A dilute three-dimensional Bose gas with a hard core and two repulsive steps

Spinless bosons fill space, with ħ = mass = 1 and a pair potential v(r) that is infinite for r < 0.4, 9 up to r = 0.7, 0.25 up to r = 1 and 0 beyond. We bound the ground-state energy per particle, e, in the thermodynamic limit, at the densities n = 0.00001, n = 2×10⁻⁷, n = 2×10⁻¹¹ and n = 10⁻¹⁴.

Bounds on e are rounded outwards (lower ones down, upper ones up), and the gaps between them come from the printed numbers. Each k² is rounded down.

Solve ∇²f = vf outwards, with sinh(κr)/r and cosh(κr)/r, κ = √v: κ = 3 gives f′/f = 2.760 at r = 0.7 and κ = 0.5 gives f′/f = 0.8969 at r = 1. Matching 1 − a/r gives the scattering length a = 0.8969/1.8969 = 0.4728. Energies marked * are in units of the dilute limit, 2πna.

Dyson's lemma. If −∇²f + vf = k²f has f > 0 and f′ ≥ 0 up to R, then integrating along rays in the other particles' Voronoi cells gives H ≥ k²X/2, where X counts the particles with a neighbour within R. The others form a packing, so their share is at most √2/(nR³) (Hales), and e ≥ k²(1 − share)/2.

From above, take such an f with f′(b) just above 0, scaled to 1 from b on. Its product over pairs has e = (n/2)∫g(v − ½∇²ln f) (Jackson–Feenberg). The bracket is nonnegative, and as f ≤ 1 the pair distribution obeys g ≤ f²/(1 − h)², with h = n∫(1 − f²). So e ≤ e₂/(1 − h)², where e₂ = (n/2)∫(f′² + vf²).

Quantity | n = 0.00001 | n = 2×10⁻⁷ | n = 2×10⁻¹¹ | n = 10⁻¹⁴
na³ | 1.06×10⁻⁶ | 2.11×10⁻⁸ | 2.11×10⁻¹² | 1.06×10⁻¹⁵
R | 66 | 230 | 5500 | 70000
k² | 0.00000499 | 1.17×10⁻⁷ | 8.52×10⁻¹² | 4.13×10⁻¹⁵
packed share | 0.492 | 0.581 | 0.425 | 0.412
e* ≥ | 0.0426 | 0.0412 | 0.0412 | 0.0408
b | 20 | 80 | 2000 | 20000
h | 0.00481 | 0.00153 | 0.0000952 | 4.76×10⁻⁶
e₂* | 1.0291 | 1.00714 | 1.0003 | 1.0000
e* ≤ | 1.0391 | 1.0103 | 1.0005 | 1.0001

Cells (Lieb–Yngvason). In Neumann cells of side ℓ, keep a share η of the kinetic energy, with gap Δ = ηπ²/(2ℓ²), and turn the rest into UX, with U = (1 − η)k²/2. In the constant state |0⟩ of p particles, let q be the chance that a pair is within R, and q₀ ≤ 1 its value without walls. Then ⟨X⟩ ≥ x = p(q/q₀)(1 − (1 − q₀)^(p−1)), and counting pairs gives ⟨X²⟩/⟨X⟩ ≤ w = min(p, p(p − 1)q[2 + (p − 2)(4q₀ + (p − 3)q)]/x). Since X ≥ X|0⟩⟨0|X/⟨X⟩, the cell's energy Eₚ is at least the smaller root of E² − (Δ + Uw)E + ΔUx, and E₁ = 0. If Eₚ ≥ μp − c up to a p at which Eₚ ≥ μp, superadditivity extends that to all p, and e ≥ μ − c/(nℓ³). The tables show a few p, and their x, w and Eₚ* use unrounded inputs.

n = 0.00001: ℓ = 66, R = 22, k² = 0.000138 and η = 0.33 give Δ* = 12.6, U* = 1.56 and q = 0.1033. Take μ* = 0.4241.
p | 2 | 3 | 7 | 10
x | 0.2066 | 0.5718 | 2.966 | 5.199
w | 2.000 | 2.841 | 7.000 | 10.00
Eₚ* | 0.2622 | 0.6862 | 2.811 | 4.263
Eₚ* − μ*p | −0.586 | −0.5861 | −0.1577 | 0.022
The worst of all p ≤ 10 is p = 3, so e* ≥ 0.4241 − 0.5861/2.87496, which certifies 0.220.

n = 2×10⁻⁷: ℓ = 270, R = 69, k² = 0.00000437 and η = 0.25 give Δ* = 28.5, U* = 2.76 and q = 0.05151. Take μ* = 0.6109.
p | 2 | 4 | 11 | 17
x | 0.1030 | 0.5759 | 4.178 | 8.597
w | 2.000 | 2.857 | 11.00 | 17.00
Eₚ* | 0.2397 | 1.290 | 6.243 | 10.39
Eₚ* − μ*p | −0.9821 | −1.1536 | −0.4769 | 0.0047
The worst of all p ≤ 17 is p = 4, so e* ≥ 0.6109 − 1.1536/3.9366, which certifies 0.317.

n = 2×10⁻¹¹: ℓ = 9000, R = 1100, k² = 1.06×10⁻⁹ and η = 0.13 give Δ* = 133, U* = 7.76 and q = 0.006639. Take μ* = 1.153.
p | 2 | 7 | 15 | 29 | 42
x | 0.01328 | 0.2736 | 1.327 | 4.870 | 9.846
w | 2.000 | 2.330 | 3.607 | 8.288 | 15.77
Eₚ* | 0.09236 | 1.893 | 9.015 | 30.06 | 49.37
Eₚ* − μ*p | −2.21364 | −6.178 | −8.28 | −3.377 | 0.944
The worst of all p ≤ 42 is p = 15, so e* ≥ 1.153 − 8.28/14.58, which certifies 0.585.

n = 10⁻¹⁴: ℓ = 150000, R = 11000, k² = 1.06×10⁻¹² and η = 0.074 give Δ* = 546, U* = 16.5 and q = 0.001519. Take μ* = 1.478.
p | 2 | 16 | 33 | 81 | 128
x | 0.003038 | 0.3604 | 1.564 | 9.228 | 22.29
w | 2.000 | 2.396 | 3.711 | 12.67 | 29.64
Eₚ* | 0.04733 | 5.605 | 24.19 | 133.9 | 258.9
Eₚ* − μ*p | −2.90867 | −18.043 | −24.584 | 14.182 | 69.716
The worst of all p ≤ 128 is p = 33, so e* ≥ 1.478 − 24.584/33.75, which certifies 0.749.

Result | n = 0.00001 | n = 2×10⁻⁷ | n = 2×10⁻¹¹ | n = 10⁻¹⁴
e* ≥, cells reoptimized for Temple's Ux(Δ − Uw)/(Δ − Ux) | 0.186 | 0.282 | 0.573 | 0.745
best gap/upper bound | 79% | 69% | 42% | 25%